Slowest relaxation of recombination at two loci

N particles react by
A + E ⇌ B + D, k = 1 forward, 3 back
A + F ⇌ C + D, k = 3 forward, 1 back
B + F ⇌ C + E, k = 9 forward, 1 back
at rates k·nn′/N, or k·n(n − 1)/N for like reactants. Bound the master equation's least nonzero decay rate Δ, over all compositions, as N → ∞.

All bounds are rounded outwards (lower ones down, upper ones up). The percentage width comes from the printed bounds.

Write dp/dt = −Hp/N. Detailed balance holds at A:B:C:D:E:F = 1:1:3:1:3:1, so H is similar to a sum of positive terms hᵢⱼ, one for each pair of particles. It conserves n(B) + n(C) − n(D), n(B) + n(E) and n(C) + n(F). Two particles: H = [[1,−3], [−1,3]] on AE,BD; H = [[3,−1], [−3,1]] on AF,CD; H = [[9,−1], [−9,1]] on BF,CE; and H = 0 on any other pair. So a pair term has norm 10.

Upper bounds. The fractions obey a′ = −ae − 3af + 3bd + cd, b′ = ae − 3bd − 9bf + ce, c′ = 3af + 9bf − cd − ce, d′ = ae + 3af − 3bd − cd, e′ = −ae + 3bd + 9bf − ce, f′ = −3af − 9bf + cd + ce. Near an equilibrium, linear observables are eigenfunctions up to an error of order 1/√N, so each nonzero eigenvalue x of the linearized dynamics is at least Δ. Among the species present, its matrix is minus the Jacobian. For absent species it is instead minus the rate matrix of one such particle in that background, which counts as lost when a reaction leaves two of them. A search for equilibria with low x gave these examples. By composition A:B:C:D:E:F,
1:0:0:0:0:0 has [[0,0,0,0,0,0], [0,0,0,0,0,0], [0,0,0,0,0,0], [0,0,0,0,0,0], [0,0,0,0,1,0], [0,0,0,0,0,3]], x⁴(x − 1)(x − 3) = 0, so Δ ≤ 1.
0:0:1:0:0:0 has [[0,0,0,0,0,0], [0,0,0,0,0,0], [0,0,0,0,0,0], [0,0,0,1,0,0], [0,0,0,0,1,0], [0,0,0,0,0,0]], x⁴(x − 1)² = 0, so Δ ≤ 1.
0:0:0:1:0:0 has [[0,0,0,0,0,0], [0,3,0,0,0,0], [0,0,1,0,0,0], [0,0,0,0,0,0], [0,0,0,0,0,0], [0,0,0,0,0,0]], x⁴(x − 1)(x − 3) = 0, so Δ ≤ 1.
0:0:0:0:1:0 has [[1,0,0,0,0,0], [0,0,0,0,0,0], [0,0,1,0,0,0], [0,0,0,0,0,0], [0,0,0,0,0,0], [0,0,0,0,0,0]], x⁴(x − 1)² = 0, so Δ ≤ 1.
1:0:1:0:0:0 has [[0,0,0,0,0,0], [0,0,0,0,0,0], [0,0,0,0,0,0], [0,0,0,1,0,−3], [0,0,0,0,2,0], [0,0,0,−1,0,3]]/2, x⁴(x − 1)(x − 2) = 0, so Δ ≤ 1.
0:0:0:1:1:0 has [[1,−3,0,0,0,0], [−1,3,0,0,0,0], [0,0,2,0,0,0], [0,0,0,0,0,0], [0,0,0,0,0,0], [0,0,0,0,0,0]]/2, x⁴(x − 1)(x − 2) = 0, so Δ ≤ 1.

Lower bounds. H² sums products of pair terms that coincide (≥ 0), share one particle (T) or are disjoint (R ≥ 0). If T + tR ≥ κH for n particles and some fixed t, averaging over the n-subsets of N particles gives T + tR(n − 3)/(N − 3) ≥ κH(N − 2)/(n − 2). For large N the left side is at most H², so Δ ≥ κ/(n − 2). For n = 3, κ is the least generalized eigenvalue away from the zero mode. On the classes of connected states on which H acts, leaving out repeated spectra:
AAE,ABD: H = [[2,−3], [−2,3]], T = [[2,−3], [−2,3]], κ = 1
AAF,ACD: H = [[6,−1], [−6,1]], T = [[18,−3], [−18,3]], κ = 3
ABF,ACE,BCD: H = [[12,−1,−1], [−9,2,−3], [−3,−1,4]], T = [[54,−3,−9], [−27,2,3], [−27,1,6]], 5κ² − 26κ + 9 = 0, κ = (13 − 2√31)/5
BBF,BCE: H = [[18,−1], [−18,1]], T = [[162,−9], [−162,9]], κ = 9
So Δ ≥ 0.372.
For n = 4, t = 1, κ is the least generalized eigenvalue away from the zero mode. On the classes of connected states on which H acts, leaving out repeated spectra:
AAAE,AABD: H = [[3,−3], [−3,3]], T + R = [[6,−6], [−6,6]], κ = 2
AAAF,AACD: H = [[9,−1], [−9,1]], T + R = [[54,−6], [−54,6]], κ = 6
AABE,ABBD: H = [[2,−6], [−2,6]], T + R = [[8,−24], [−8,24]], κ = 4
AABF,AACE,ABCD: H = [[15,−1,−1], [−9,3,−3], [−6,−2,4]], T + R = [[126,−6,−12], [−54,6,0], [−72,0,12]], κ² − 10κ + 12 = 0, κ = 5 − √13
AAEE,ABDE,BBDD: H = [[4,−3,0], [−4,4,−12], [0,−1,12]], T + R = [[12,−12,36], [−16,24,−144], [4,−12,108]], κ² − 12κ + 24 = 0, κ = 6 − 2√3
AAEF,ABDF,ACDE,BCDD: H = [[8,−3,−1,0], [−2,15,−1,−2], [−6,−9,3,−6], [0,−3,−1,8]], T + R = [[44,−48,−4,12], [−32,132,−4,−32], [−24,−36,12,−24], [12,−48,−4,44]], (κ − 4)²(κ − 10) = 0, κ = 4
ABBF,ABCE,BBCD: H = [[21,−1,−1], [−18,2,−6], [−3,−1,7]], T + R = [[270,−12,−18], [−216,14,−12], [−54,−2,30]], 4κ² − 67κ + 198 = 0, κ = (67 − √1321)/8
ABCF,ACCE,BCCD: H = [[12,−2,−2], [−9,3,−3], [−3,−1,5]], T + R = [[66,−8,−20], [−36,6,6], [−30,2,14]], (κ − 1)(κ − 6) = 0, κ = 1
ABEF,ACEE,BBDF,BCDE: H = [[13,−2,−6,−1], [−9,4,0,−3], [−1,0,24,−1], [−3,−2,−18,5]], T + R = [[90,−12,−180,−2], [−54,12,108,−6], [−30,4,396,−18], [−6,−4,−324,26]], (κ − 6)(11κ² − 206κ + 336) = 0, κ = 1.805
BBBF,BBCE: H = [[27,−1], [−27,1]], T + R = [[486,−18], [−486,18]], κ = 18
BBCF,BCCE: H = [[18,−2], [−18,2]], T + R = [[180,−20], [−180,20]], κ = 10
BBFF,BCEF,CCEE: H = [[36,−1,0], [−36,10,−4], [0,−9,4]], T + R = [[972,−36,4], [−1296,72,−16], [324,−36,12]], κ² − 30κ + 72 = 0, κ = 15 − 3√17
So Δ ≥ 1/2.

Lower bounds on Δ as n grows. Knabe's version uses only the n-particle gap ε and the pair term's norm, and the other columns are κ/(n − 2):
n | largest matrix | gap ε of H ≥ | Knabe (ε − 10)/(n − 2) | t = 0 | t = 1 | t = 100 | seconds
3 | 3 | 5 | none | 0.372 | 0.372 | 0.372 | 0.09
4 | 4 | 6 | none | 1/2 | 1/2 | 1/2 | 0.2
5 | 5 | 7 | none | 0.582 | 0.582 | 0.582 | 0.5
7 | 8 | 9 | none | 0.685 | 0.685 | 0.685 | 1
10 | 14 | 12 | 1/4 | 3/4 | 3/4 | 3/4 | 4

So 3/4 ≤ Δ ≤ 1, a width of 25% of the upper bound. A worst state (uncertified) at n = 10, t = 100 has mean composition 15:5:70:5:5:<1%, against 0:0:100:0:0:0% for the nearest tied best equilibrium above.